The transverse-field Ising model on a 14-site fragment of the kagome lattice, at Γ = 4

With Pauli matrices on 14 sites, H = C − Γ Σ Xᵢ and C = Σ J ZᵢZⱼ over 20 bonds:
J = −1 on 1–3, 1–4, 2–5, 2–6, 3–4, 4–5, 4–7, 5–6, 5–7, 6–8, 7–10, 7–11, 8–12, 9–10, 9–13, 10–11, 10–13, 11–12, 11–14, 12–14
Bound the lowest energy E₀.

Bounds are rounded outwards (lower ones down, upper ones up), and the values g(b) are rounded down before they are summed. Errors come from the printed bounds.

C is least, −20, in 2 configurations, such as all up. So −20 − 14×4 = −76 ≤ E₀ ≤ −56, the energy with every X = 1. Give each site half of its bonds' energy, of size at most ½Σ|J|. Xᵢ anticommutes with that, so E₀ ≥ −7×√(4² + 1²) − 2×√(4² + 1.5²) − 5×√(4² + 2²) ≥ −59.767.

No off-diagonal element is positive, so E₀ ≥ min Hψ/ψ over configurations, for any ψ > 0 (Barta). Take ψ = r^(C/2) with r = 0.876. If flipping site i raises C by 2bᵢ, then Hψ/ψ = Σ g(bᵢ) with g(b) = −b/2 − 4×0.876ᵇ, which is at least −4.356 at b = 4, −4.189 at 3, −4.07 at 2, −4.004 at 1, −4 at 0, −4.067 at −1, −4.213 at −2, −4.451 at −3, −4.793 at −4. The worst configuration at each value of C:
C | configurations | down spins of the worst | Hψ/ψ
−20 | 2 | {} | 5g(4) + 2g(3) + 7g(2) ≥ −58.648
−16 | 22 | {1} | 4g(4) + 2g(3) + 6g(2) + g(0) + g(−2) ≥ −58.435
−14 | 32 | {6} | 4g(4) + g(3) + 6g(2) + 2g(0) + g(−3) ≥ −58.484
−12 | 146 | {4} | 2g(4) + 2g(3) + 7g(2) + 2g(0) + g(−4) ≥ −58.373
−10 | 288 | {1,6} | 3g(4) + g(3) + 5g(2) + 3g(0) + g(−2) + g(−3) ≥ −58.271
−8 | 662 | {6,12} | 3g(4) + 6g(2) + 2g(0) + g(−2) + 2g(−3) ≥ −58.603
−6 | 1088 | {4,6} | 2g(4) + g(3) + 4g(2) + 5g(0) + g(−3) + g(−4) ≥ −58.425
−4 | 1782 | {1,6,12} | 2g(4) + 5g(2) + 3g(0) + 2g(−2) + 2g(−3) ≥ −58.39
−2 | 2368 | {4,6,9} | g(4) + g(3) + 3g(2) + 6g(0) + g(−2) + g(−3) + g(−4) ≥ −58.212
0 | 2674 | {4,6,12} | g(4) + 4g(2) + 5g(0) + g(−2) + 2g(−3) + g(−4) ≥ −58.544
2 | 2976 | {4,6,10} | g(3) + 2g(2) + 8g(0) + g(−3) + 2g(−4) ≥ −58.366
4 | 2166 | {2,4,8,11} | 3g(2) + 5g(0) + 2g(−1) + 2g(−2) + 2g(−4) ≥ −58.356
6 | 1440 | {4,6,9,11} | g(1) + 9g(0) + g(−2) + g(−3) + 2g(−4) ≥ −58.254
8 | 738 | {4,6,10,12} | 9g(0) + g(−2) + 2g(−3) + 2g(−4) ≥ −58.701
So Barta's bound is E₀ ≥ −58.701.

The eigenvector certifies −57.41210 ≤ E₀ ≤ −57.41209. It has mean X ≈ 0.97, and weight ≈ 0.0018 on the 2 minima of C. Optimized Barta and Rayleigh bounds, with sizes counted after symmetry, and errors from that upper end relative to the 1.41209 that it gains below −56:
  log ψ ∝ C (1 parameter): −58.672 (89%) and −57.400 (0.86%)
  a weight per bond (9 parameters): −58.387 (69%) and −57.400 (0.86%)
  + ZᵢZⱼ at distance 2 (21 parameters, 0.4 s): −57.751 (24%) and −57.41160 (0.035%)
  + all ZᵢZⱼ (37 parameters, 1 s): −57.524 (7.9%) and −57.41199 (<0.01%)
  + any function of each bᵢ (44 parameters, 2 s): −57.436 (1.7%) and −57.41209 (<0.01%)
Minimizing ⟨H⟩ subject only to ⟨O†O⟩ ≥ 0 needs no enumeration. It gives −57.446 (2.4%; 118 moments) with O spanned by 1 and single Paulis, −57.446 (2.4%; 272 moments, 0.1 s) with bond ZZ too and −57.41238 (0.021%; 1806 moments, 4 s) with all bond strings.

The two simple lower bounds at other fields, each retuned:
Γ | anticommutation ≥ | r | Barta ≥ | E₀ ≤
0.25 | −20.34 | 0.43 | −20.41 | −20.16
1 | −24.69 | 0.6313 | −24.09 | −22.73
3 | −46.88 | 0.8378 | −45.66 | −43.97
10 | −141.57 | 0.9498 | −141.01 | −140.52